Is there a gap in a qubit chain with the moves 010 ↔ 100 and 011 ↔ 101?

Each site of an infinite chain has the states |0⟩, |1⟩, and H = Σhᵢ, where hᵢ acts on 3 consecutive sites as P₁ + P₂ + (1/2)P₃, with orthogonal projectors on
P₁: 2|010⟩ − 3|100⟩
P₂: |011⟩ − |101⟩
P₃: the span of |001⟩, |111⟩
Bound Δ, the infimum of the positive spectrum over all finite defects and domain walls between zero-energy states.

All bounds are rounded outwards (lower ones down, upper ones up). The percentage width comes from the printed bounds, as does the percentage after “at least”, which is rounded down.

The moves conserve the count N(1). Up to period 3, the repeating pattern on which no term acts is 0.

Upper bounds. H maps a finite defect in such patterns only to other shapes and positions of it, and any positive level among these is at least Δ (z is the Bloch phase per step, tried at ±1). A search of hundreds of defects for low levels gave this example:
- …000 1 000… only hops, in steps of 1. On it 26H = 39 − 12z − 12z⁻¹. At z = 1 this is 15/26.

On 4 sites, h₁+h₂ splits the strings on which it acts into connected classes:
0001 (and 1 more with this spectrum): 1/2
0010 0100 1000: [[21,−12,0], [−12,26,−12], [0,−12,18]]/26, characteristic polynomial 338x³ − 845x² + 552x − 81, eigenvalues 0.207, 0.752, 1.54
0011 0101 1001: [[26,−13,0], [−13,21,−12], [0,−12,31]]/26, characteristic polynomial 104x³ − 312x² + 260x − 47, eigenvalues 0.249, 1.10, 1.65
0110 1010 1100: [[13,−13,0], [−13,21,−12], [0,−12,18]]/26, characteristic polynomial x(13x² − 26x + 11), eigenvalues 0, (13 − √26)/13, (13 + √26)/13
0111 1011 1101: [[2,−1,0], [−1,2,−1], [0,−1,1]]/2, characteristic polynomial 8x³ − 20x² + 12x − 1, eigenvalues 0.0990, 0.777, 1.62
1111: 1

On 5 sites, h₁+h₂+h₃ has these lowest classes:
00001: 1/2
00010 00100 01000 10000: [[21,−12,0,0], [−12,39,−12,0], [0,−12,26,−12], [0,0,−12,18]]/26, characteristic polynomial 676x⁴ − 2704x³ + 3495x² − 1674x + 243, eigenvalues 0.259, 0.598, 1.19, 1.96
00110 01010 01100 10010 10100 11000: [[26,−13,0,0,0,0], [−13,29,−12,−12,0,0], [0,−12,31,0,−13,0], [0,−12,0,39,−12,0], [0,0,−13,−12,39,−12], [0,0,0,0,−12,18]]/26, eigenvalues 0.166, 0.505, 0.969, 1.36, …
00111 01011 01101 10011 10101 11001: [[39,−13,0,0,0,0], [−13,34,−13,−12,0,0], [0,−13,26,0,−13,0], [0,−12,0,44,−13,0], [0,0,−13,−13,34,−12], [0,0,0,0,−12,31]]/26, eigenvalues 0.186, 0.831, 1.21, 1.47, …
01110 10110 11010 11100: [[26,−13,0,0], [−13,26,−13,0], [0,−13,21,−12], [0,0,−12,31]]/26, characteristic polynomial 208x⁴ − 832x³ + 1092x² − 510x + 55, eigenvalues 0.152, 0.730, 1.36, 1.76
01111 10111 11011 11101: [[3,−1,0,0], [−1,3,−1,0], [0,−1,2,−1], [0,0,−1,2]]/2, characteristic polynomial (x − 1)(2x − 3)(4x² − 10x + 3), eigenvalues (5 − √13)/4, 1, 3/2, (5 + √13)/4

A short certificate, checked exactly, is M = 0.2{h₁,h₂} + 0.35{h₂,h₃} + 0.45{h₃,h₄} + 0.4{h₁,h₃} + 0.6{h₂,h₄} + {h₁,h₄} + ΣᵢΣ_P aᵢ(P) g(P) Pᵢ ≥ 0, where h = Σg(P) P:
projector | g | a₁, a₂, a₃, a₄ | g − Σa
P₁ | 1 | 0.1, 0.2, 0.35, 0.04 | 0.31
P₂ | 1 | 0.06, 0.28, 0.48, −0.13 | 0.31
P₃ | 1/2 | −0.02, 0.18, 0.02, 0.01 | 0.31
The anticommutators have total weight 1 at each distance up to 3, as in H², and farther terms commute and have products ≥ 0. So the translates of M add up to at most H² − 0.31H, and Δ ≥ 0.31.

Lower bounds. Let εₘ be the least nonzero level of m consecutive terms with open ends. Terms more than 2 apart commute, so their products are ≥ 0, and ‖h‖ ≤ 1. Squaring the block and adding its translates, as Knabe did, then gives Δ ≥ (mεₘ − 2²)/(m − 2), which no length below makes positive. More flexibly, a semidefinite program makes Σᵢⱼhᵢhⱼ/(m − |i − j|) − γΣhᵢ/m + Y⊗1 − 1⊗Y ≥ 0 on the block, where Y acts on the excited states of m − 1 terms, within each class of strings that they connect. Over all translates Y cancels and only distant products are missing, so H² ≥ γH and Δ ≥ γ.
m | largest matrix | εₘ ≥ | in the class of | unknowns in Y | γ | seconds
3 | 6 | 0.1515 | 01110 | 24 | 0.106 | 0.03
4 | 10 | 0.1973 | 001110 | 85 | 0.502 | 0.04
5 | 20 | 0.2760 | 0000010 | 283 | 0.576923 | 0.07
6 | 35 | 0.2767 | 00000010 | – | not run | 0.01
7 | 70 | 0.2768 | 000000010 | – | not run | 0.02
8 | 126 | 0.2768 | 0000000010 | – | not run | 0.06
9 | 252 | 0.2768 | 00000000010 | – | not run | 0.2

What mattered at m = 5. Each version of that inequality is limited by a worst block state (uncertified), whose products at distance 0, 1, … add up to about the best γ, in units of its energy. With Y = 0 it has 36, 55, 8, 1, <1% of its energy on successive terms, whereas Y forces equal shares.
version | % of its energy in the leading parts of h | products by distance | γ
Y = 0 | P₁: 89, P₃: 11 | 0.943, −0.959, 0.191, ≈0, ≈0 | 0.174
no products beyond distance 2 | P₃: 60, P₂: 34, P₁: 6 | 0.701, −0.459, 0.018 | 0.259
full | P₃: 87, P₁: 13 | 0.567, −0.390, 0.400, ≈0, ≈0 | 0.576923

So 0.576923 ≤ Δ ≤ 15/26, a width of under 0.001% of the upper bound. The level ε₉ ≤ 0.2769, with 35, 52, 11, 2, <1, <1, ≈0, ≈0, ≈0% of its energy on successive terms, lies at least 52% below Δ: the ends put it inside the bulk gap.